The spinless Salpeter equation for a particle of mass 1 in a Woods–Saxon well

In the continuum in three dimensions (ħ = c = 1), H = √(p² + 1) + V(r), with V = −1.2/(1 + e^(r − 10)). Bound the lowest level E for ℓ = 0, 1 and 2. Gaps are relative to the binding energy below 1.

Bounds are rounded outwards (lower ones down, upper ones up). Gaps come from the printed numbers.

Two local substitutes for the root give lower bounds. One is Herbst's inequality, which in the sector ℓ is |p| ≥ C/r with C = 2Γ(ℓ/2 + 1)²/Γ(ℓ/2 + ½)². It's applied after √(p² + 1) ≥ s|p| + √(1 − s²) for any s in [0, 1]. The other uses that the square root is operator monotone: for any φ(r), 1 + p² ≥ M = 1 + φ′ + (2ℓ + 2)φ/r − φ², so H ≥ V + √M if M ≥ 0. From above, the root lies below each tangent (1 + p² + μ²)/(2μ), which gives a Schrödinger operator, and Ritz's method can take it exactly in momentum space. All bounds are proved in interval arithmetic. Brackets show the gap to the best bound on the other side.

For ℓ = 0, where the binding energy is about 1.13 (uncertified):
- With C = 2/π and s = 0.15, V + 0.15C/r ≥ −1.174, with its minimum at r ≈ 4.5, and the mass adds about 0.9887, so E ≥ −0.186 (4.7%).
- φ = r/√(400 + r²) gives M = 1 + 3/√(400 + r²) − r²/(400 + r²) − r²/(400 + r²)^(3/2) and E ≥ −0.152 (1.7%), tightest at r ≈ 5.5.
- φ = 2.36569r/√(400 + r²) − 1.65r/(20 + r) gives M = 1 + 7.09707/√(400 + r²) − 4.95/(20 + r) − 5.5964891761r²/(400 + r²) + 7.806777r²/((20 + r)√(400 + r²)) + 1.65r/(20 + r)² − 2.7225r²/(20 + r)² − 2.36569r²/(400 + r²)^(3/2) and E ≥ −0.148 (1.4%), tightest at r ≈ 0 and 5.5.
- The best φ solves a Klein–Gordon problem: a validated node count shows 1 + p² ≥ max(−0.1327 − V, 0)², so E ≥ −0.13270 (0.032%).
- The nonrelativistic tangent μ = 1 adds 1 to the level of p²/2 + V, at most −1.130540, so E ≤ −0.13054 (0.19%).
- The tangent μ = 1.052 adds about 1.001285 to the level of p²/2.104 + V, at most −1.133153, so E ≤ −0.13186 (0.074%).
- The radial function e^(−0.4r) has ⟨V⟩ ≈ −1.170007 and ⟨p²⟩ = 0.16, so Jensen's inequality would put its kinetic term below 1.077033. Its momentum density, ∝ p²/(p² + 0.16)⁴, gives about 1.072254, so E ≤ −0.09775 (3.1%).
- Polynomials of 4, 6 and 8 terms times e^(−1.2r) give E ≤ −0.12288, −0.13110 and −0.13234 (1.8 s).
So −0.13270 ≤ E ≤ −0.13234, a gap of 0.032%.

For ℓ = 1, where the binding energy is about 1.07 (uncertified):
- With C = π/2 and s = 0.28, V + 0.28C/r ≥ −1.107, with its minimum at r ≈ 5.6, and the mass adds about 0.960, so E ≥ −0.147 (7.1%).
- φ = 28r/(400 + r²) gives M = 1 + 140/(400 + r²) − 840r²/(400 + r²)² and E ≥ −0.101 (2.8%), tightest at r ≈ 6.2.
- φ = 58r/(400 + r²) − 9.7r/(100 + r²) gives M = 1 − 48.5/(100 + r²) + 290/(400 + r²) − 74.69r²/(100 + r²)² + 1125.2r²/((100 + r²)(400 + r²)) − 3480r²/(400 + r²)² and E ≥ −0.089 (1.7%), tightest at r ≈ 5.9.
- The best φ gives E ≥ −0.07101 (0.045%).
- The nonrelativistic tangent μ = 1 adds 1 to the level of p²/2 + V, at most −1.064432, so E ≤ −0.06443 (0.61%).
- The tangent μ = 1.1 adds about 1.004545 to the level of p²/2.2 + V, at most −1.073921, so E ≤ −0.06937 (0.15%).
- The radial function r e^(−0.53r) has ⟨V⟩ ≈ −1.153488 and ⟨p²⟩ = 0.2809, so Jensen's inequality would put its kinetic term below 1.131769. Its momentum density, ∝ p⁴/(p² + 0.2809)⁶, gives about 1.125496, so E ≤ −0.02799 (4.0%).
- Polynomials of 4, 6 and 8 terms times r e^(−1.5r) give E ≤ −0.03680, −0.06942 and −0.07053 (2.2 s).
So −0.07101 ≤ E ≤ −0.07053, a gap of 0.045%.

For ℓ = 2, where the binding energy is about 1.00 (uncertified):
- With C = 8/π and s = 0.39, V + 0.39C/r ≥ −1.014, with its minimum at r ≈ 6.2, and the mass adds about 0.9208, so E ≥ −0.094 (9.5%).
- φ = 35r/(400 + r²) gives M = 1 + 245/(400 + r²) − 1295r²/(400 + r²)² and E ≥ −0.037 (3.8%), tightest at r ≈ 6.6.
- φ = 67r/(400 + r²) − 0.56r/√(25 + r²) gives M = 1 − 3.92/√(25 + r²) − 0.3136r²/(25 + r²) + 469/(400 + r²) + 0.56r²/(25 + r²)^(3/2) + 75.04r²/((400 + r²)√(25 + r²)) − 4623r²/(400 + r²)² and E ≥ −0.025 (2.6%), tightest at r ≈ 6.8.
- The best φ gives E ≥ 0.00005 (0.066%).
- The nonrelativistic tangent μ = 1 adds 1 to the level of p²/2 + V, at most −0.985482, so E ≤ 0.01452 (1.4%).
- The tangent μ = 1.16 adds about 1.011034 to the level of p²/2.32 + V, at most −1.008472, so E ≤ 0.00257 (0.25%).
- The radial function r² e^(−0.65r) has ⟨V⟩ ≈ −1.136548 and ⟨p²⟩ = 0.4225, so Jensen's inequality would put its kinetic term below 1.192687. Its momentum density, ∝ p⁶/(p² + 0.4225)⁸, gives about 1.184677, so E ≤ 0.04813 (4.8%).
- Polynomials of 4, 6 and 8 terms times r² e^(−1.2r) give E ≤ 0.00727, 0.00151 and 0.00071 (2.0 s).
So 0.00005 ≤ E ≤ 0.00071, a gap of 0.066%.

The step from ℓ = 0 to ℓ = 1 is therefore between 0.06133 and 0.06217.